Charge transfer with three strictly correlated electrons on 7 sites of a simple cubic lattice

A finite lattice model has three electrons, at most one per site. The sites are A (0,0,0), B (0,0,1), C (2,1,0), D (2,2,0), E (2,1,1), F (2,0,2), G (2,1,2). The softened Coulomb pair energy 120/(r + 1) is rounded to w = 60, 50, 40, 37, 35, 31, 30 at squared distances r² = 1, 2, 4, 5, 6, 8, 9. For 0 ≤ x ≤ 0.7 the mean occupations are ρ = A 0.2, B 0.1 + x, C 1 − x, D 0.7 − x, E 0.6, F 0.1 + x, G 0.3. A plan is a mixture of configurations (lists of occupied sites) with these means, and V(x) is the least mean repulsion of any plan.

The pair energies are
   B  C  D  E  F  G
A 60 37 31 35 31 30
B    35 30 37 37 35
C       60 60 37 40
D          50 31 37
E             50 60
F                60

Lower bounds. For a potential u on the sites, let c be the least of repulsion minus summed u over the 35 configurations. Averaging over a plan gives V(x) ≥ c + Σ u_i ρ_i(x), a line of slope u_B + u_F − u_C − u_D. Each u below is optimal at the stated x, and a configuration that attains c is in brackets.
1. At x = 0, u = (0, 0, 54, 38, 57, 15, 24) has c = 132 − 111 = 21 (ACE) and Σuρ = 123.5 − 77x, so V ≥ 144.5 − 77x.
2. At x = 0.7, u = (0, 8, 16, 5, 31, 35, 36) has c = 116 − 66 = 50 (AEF) and Σuρ = 53.2 + 22x, so V ≥ 103.2 + 22x.
3. Lines 1 and 2 cross at x ≈ 0.42, where u = (0, 4, 30, 15, 41, 18, 19) has c = 105 − 48 = 57 (ACF) and Σuρ = 73 − 23x, so V ≥ 130 − 23x.
4. Lines 1 and 3 cross at x ≈ 0.27, where u = (0, 3, 46, 30, 49, 18, 27) has c = 107 − 73 = 34 (ACG) and Σuρ = 106.6 − 55x, so V ≥ 140.6 − 55x.
5. Lines 2 and 3 cross at x ≈ 0.60, where u = (0, 8, 30, 15, 45, 22, 23) has c = 116 − 67 = 49 (AEF) and Σuρ = 77.4 − 15x, so V ≥ 126.4 − 15x.
6. Lines 1 and 4 cross at x ≈ 0.18, where u = (0, 0, 46, 30, 49, 15, 24) has c = 132 − 95 = 37 (ACE) and Σuρ = 105.1 − 61x, so V ≥ 142.1 − 61x.
7. Lines 3 and 4 cross at x ≈ 0.33, where u = (0, 3, 38, 23, 41, 17, 19) has c = 105 − 55 = 50 (ACF) and Σuρ = 86.4 − 41x, so V ≥ 136.4 − 41x.
8. Lines 2 and 5 cross at x ≈ 0.63, where u = (0, 8, 26, 15, 41, 35, 36) has c = 116 − 76 = 40 (AEF) and Σuρ = 76.2 + 2x, so V ≥ 116.2 + 2x.
9. Lines 3 and 7 cross at x ≈ 0.36, where u = (0, 3, 30, 15, 41, 17, 19) has c = 105 − 47 = 58 (ACF) and Σuρ = 72.8 − 25x, so V ≥ 130.8 − 25x.

Upper bounds. At both ends, and wherever the highest line changes, a plan attains it:
x = 0: 0.3 CDE + 0.3 CDG + 0.2 ACE + 0.1 BCE + 0.1 CDF costs 0.3·170 + 0.3·137 + 0.2·132 + 0.1·132 + 0.1·128 = 144.5.
Lines 1 and 6, x = 2.4/16 = 0.15: 0.3 CDG + 0.25 BCE + 0.15 ADE + 0.15 CEF + 0.1 CDF + 0.05 ACE costs 0.3·137 + 0.25·132 + 0.15·116 + 0.15·147 + 0.1·128 + 0.05·132 = 132.95.
Lines 6 and 4, x = 1.5/6 = 0.25: 0.35 BCE + 0.25 DEF + 0.2 ACG + 0.1 CDF + 0.1 CDG costs 0.35·132 + 0.25·131 + 0.2·107 + 0.1·128 + 0.1·137 = 126.85.
Lines 4 and 7, x = 4.2/14 = 0.3: 0.3 BCE + 0.3 DEF + 0.2 ACG + 0.1 BCG + 0.1 CDF costs 0.3·132 + 0.3·131 + 0.2·107 + 0.1·110 + 0.1·128 = 124.1.
Lines 7 and 9, x = 5.6/16 = 0.35: 0.35 DEF + 0.25 BCE + 0.2 BCG + 0.1 ACF + 0.1 ACG costs 0.35·131 + 0.25·132 + 0.2·110 + 0.1·105 + 0.1·107 = 122.05.
Lines 9 and 3, x = 0.8/2 = 0.4: 0.3 BCG + 0.3 DEF + 0.2 BCE + 0.1 ACF + 0.1 AEF costs 0.3·110 + 0.3·131 + 0.2·132 + 0.1·105 + 0.1·116 = 120.8.
Lines 3 and 5, x = 3.6/8 = 0.45: 0.3 BCG + 0.25 DEF + 0.2 AEF + 0.15 BCE + 0.1 BCF costs 0.3·110 + 0.25·131 + 0.2·116 + 0.15·132 + 0.1·109 = 119.65.
Lines 5 and 8, x = 10.2/17 = 0.6: 0.3 BCG + 0.3 BEF + 0.2 AEF + 0.1 BCF + 0.1 DEF costs 0.3·110 + 0.3·124 + 0.2·116 + 0.1·109 + 0.1·131 = 117.4.
Lines 8 and 2, x = 13/20 = 0.65: 0.4 BEF + 0.25 BCG + 0.2 AEF + 0.05 BCF + 0.05 BDF + 0.05 CFG costs 0.4·124 + 0.25·110 + 0.2·116 + 0.05·109 + 0.05·98 + 0.05·137 = 117.5.
x = 0.7: 0.5 BEF + 0.2 BCG + 0.1 AEF + 0.1 AFG + 0.1 BCF costs 0.5·124 + 0.2·110 + 0.1·116 + 0.1·121 + 0.1·109 = 118.6.
Mixing neighbouring plans attains it in between, so V is exact throughout. Its greatest sag below its end-to-end chord is 9.5, and relative to that the largest gap was 84% with 2 lines, 21% with 3, 12% with 4, 4.8% with 5 to 7 and 0.94% with 8.

At a kink two potentials are optimal, so their difference stops a combination of counts n from fluctuating:
x | slope | in every optimal plan
0.15 | −77 → −61 | n(CDE) = 2
0.25 | −61 → −55 | n(BFG) = 1
0.3 | −55 → −41 | 8n(AB) + 7n(F) + n(D) = 8, and also n(ABF) = 1
0.35 | −41 → −25 | n(CD) = 1
0.4 | −25 → −23 | n(BF) = 1
0.45 | −23 → −15 | n(ACD) = 1
0.6 | −15 → 2 | 13n(FG) − 4n(CE) = 9
0.65 | 2 → 22 | n(CDE) = 1
For any bias b between 2 and 22, V(x) − bx is least at x = 0.65.